Weighted cluster bounds for the two-orbital Kanamori model on the tetragonal lattice of chains at n = 2

Spin-½ electrons move on an infinite three-dimensional lattice. Each site i also has a second orbital, labelled i′. The bond vectors, in the lattice basis, are of two types:
  α (chains): (1,0,0), with t = 1, t′ = 0.5
  β (between chains): (0,1,0), (0,0,1), with t = 0.3, t′ = 0.15
Each site has six bonds.

  H = Σ_bonds [−t T_ij − t′ T_i′j′] + Σ_sites [(U/2) q_i² + (U₂/2) q_i′² + U′ q_i q_i′ − J_H(2 S_i·S_i′ + (1/2) q_i q_i′ − P_ii′)],

with T_ij = Σ_σ (c†_iσ c_jσ + h.c.), q_i = n_i − 1, S_i the spin at i and P_ij = c†_i↑ c†_i↓ c_j↓ c_j↑ + h.c. Here U = 4, U₂ = 4, U′ = 2 and J_H = 1. There are n = 2 electrons per site, and e is the ground-state energy per site. How well do clusters of 2 to 4 sites bound e from below?

Bounds are rounded outwards (lower ones down, upper ones up), and levels are rounded down unless marked “about”. Unless stated otherwise, gaps and percentages come from the printed numbers.

Single bonds. Sharing each site's terms equally among its bonds writes H as a sum of two-site operators h.
  α, 1 per cell: h = −T_12 − 0.5 T_1′2′ + (1/3)(q_1² + q_1′² + q_2² + q_2′²) + 0.25(q_1 q_1′ + q_2 q_2′) − (1/3)(S_1·S_1′ + S_2·S_2′) + (1/6)(P_11′ + P_22′). With N = 0 to 8 electrons the lowest levels are 11/6, 0.25, −1.0342, −1.8751, −2.4393, −1.8751, −1.0342, 0.25 and 11/6.
  β, 2 per cell: h = −0.3 T_12 − 0.15 T_1′2′ + (1/3)(q_1² + q_1′² + q_2² + q_2′²) + 0.25(q_1 q_1′ + q_2 q_2′) − (1/3)(S_1·S_1′ + S_2·S_2′) + (1/6)(P_11′ + P_22′). The levels are 11/6, 0.95, 0.75 − (1/60)√754 ≥ 0.2923, −0.2045, −0.5381, −0.2045, 0.75 − (1/60)√754 ≥ 0.2923, 0.95 and 11/6.
The minima add, so e ≥ −2.4393 + 2 × (−0.5381) = −3.5155.

Upper bounds come from trial states. Uncorrelated sites, filled at random so as to minimize just the on-site terms, have energy −0.5. A Hartree–Fock state in a doubled cell (local spins up to 0.48 per orbital, hardly any net spin) gives e ≤ −1.0482. Separate rods holding 1/2 of the bonds, in matrix-product states of bond dimension 120, give e ≤ −1.0570. A gap is the distance from a lower bound to −1.0570, relative to the energy −0.5 + 1.0570 = 0.5570 gained over the uncorrelated sites.

Anderson's clusters. Averaging a ground state over the lattice's symmetries keeps its energy and gives equivalent terms equal means. So if a cluster operator h has the same total coefficient, for each type of term, as one cell of H, then e = ⟨h⟩, which is at least the lowest level λ of h over all sectors of particle number and Sᶻ. Particle–hole symmetry makes a chemical potential unnecessary. A cluster's means refer to the lowest state of h, or to a mixture if there are several. The table gives the lower bound on e when each total is shared equally, and when the shares are optimized. Sites are named by position, so 100 is the site at (1,0,0).
row | sites | shape | bonds | largest sector | equal weights | optimized | gap | seconds
(a) | 000 001 100 | path | 1α 1β | 400 | −2.5002 | −2.1959 | 204% | 0.4
(b) | 000 001 100 101 | 4-ring | 2α 2β | 4900 | −1.9070 | −1.9070 | 153% | 1
(c) | 010 100 110 210 | star | 2α 1β | 4900 | −2.0295 | −1.6535 | 107% | 28
At equal size, optimized (c) beats (b) despite having fewer bonds.

Number the sites as listed, from 1. Row (a) has bonds α 13, β 12. In its certificate, h is the sum over rows of the coefficient times the average of the operators.
operators | equal share | mean at equal shares (uncertified) | optimized coefficient, rounded
q_i², total 2:
  q_1² | 1/3 | 0.36 | 1.58
  q_2² | 1/3 | 0.10 | −0.04
  q_3² | 1/3 | 0.32 | 0.46
q_i′², total 2:
  q_1′² | 1/3 | 0.24 | 1.54
  q_2′² | 1/3 | 0.05 | −0.02
  q_3′² | 1/3 | 0.22 | 0.48
q_i q_i′, total 1.5:
  q_1 q_1′ | 1/3 | −0.04 | 1.06
  q_2 q_2′ | 1/3 | −0.003 | −0.01
  q_3 q_3′ | 1/3 | −0.03 | 0.45
S_i·S_i′, total −2:
  S_1·S_1′ | 1/3 | 0.07 | −1.8
  S_2·S_2′ | 1/3 | 0.21 | 0.04
  S_3·S_3′ | 1/3 | 0.09 | −0.24
P_ii′, total 1:
  P_11′ | 1/3 | −0.02 | 0.74
  P_22′ | 1/3 | −0.002 | −0.01
  P_33′ | 1/3 | −0.02 | 0.27
The terms that leave no choice add −T_13 − 0.5 T_1′3′ − 0.6 T_12 − 0.3 T_1′2′.
With 0, 1, 2, … electrons the lowest levels are about 5.50, 2.31, −0.02, −1.42, −2.200, −2.198, −2.198, −2.198, −2.200, −1.42, −0.02, 2.31, 5.50. The proved minimum gives e ≥ −2.2002. A separate certificate, not shown, has less rounded coefficients, and its own minimum over all particle numbers gives −2.1959. Equal weights let ⟨q_1²⟩ exceed ⟨q_2²⟩ by 0.26, and the optimum brings both to about 0.30.

Reweighting (a) gains 0.3043, or 21% of its gap at equal weights. By the unrounded bounds of separate runs, reweighting only q_i² with q_i′² gives 53% of that gain, only S_i·S_i′ gives 31%, only q_i q_i′ gives 4% and only P_ii′ gives 2%. Reweighting all but q_i² with q_i′² gives 34%, all but S_i·S_i′ gives 86%, all but q_i q_i′ gives 85% and all but P_ii′ gives 95%.

The gap 1.1389 of (a) splits among the terms of H by the difference of their uncertified means:
term | coefficient per site | mean in the bound | in the best trial state | part of the gap
T_ij on α bonds | −1 | 1.49457 | 0.76761 | 0.7270
T_i′j′ on α bonds | −0.5 | 1.25001 | 0.45094 | 0.3995
T_ij on β bonds | −0.6 | 0.90882 | 0.03622 | 0.5236
T_i′j′ on β bonds | −0.3 | 0.70950 | 0.02504 | 0.2053
q_i² | 2 | 0.29803 | 0.13761 | −0.3208
q_i′² | 2 | 0.17950 | 0.04730 | −0.2644
q_i q_i′ | 1.5 | −0.02874 | −0.00391 | 0.0372
S_i·S_i′ | −2 | 0.10660 | 0.19814 | −0.1831
P_ii′ | 1 | −0.01686 | −0.00234 | 0.0145
These approximate parts add up to 1.1388.

Result: −1.6535 ≤ e ≤ −1.0570, a gap of 107%. The lower bound comes from row (c), by a separate certificate that is not shown. The best mean-field energy found, −1.0482, is too high by 0.0088 to 0.6053.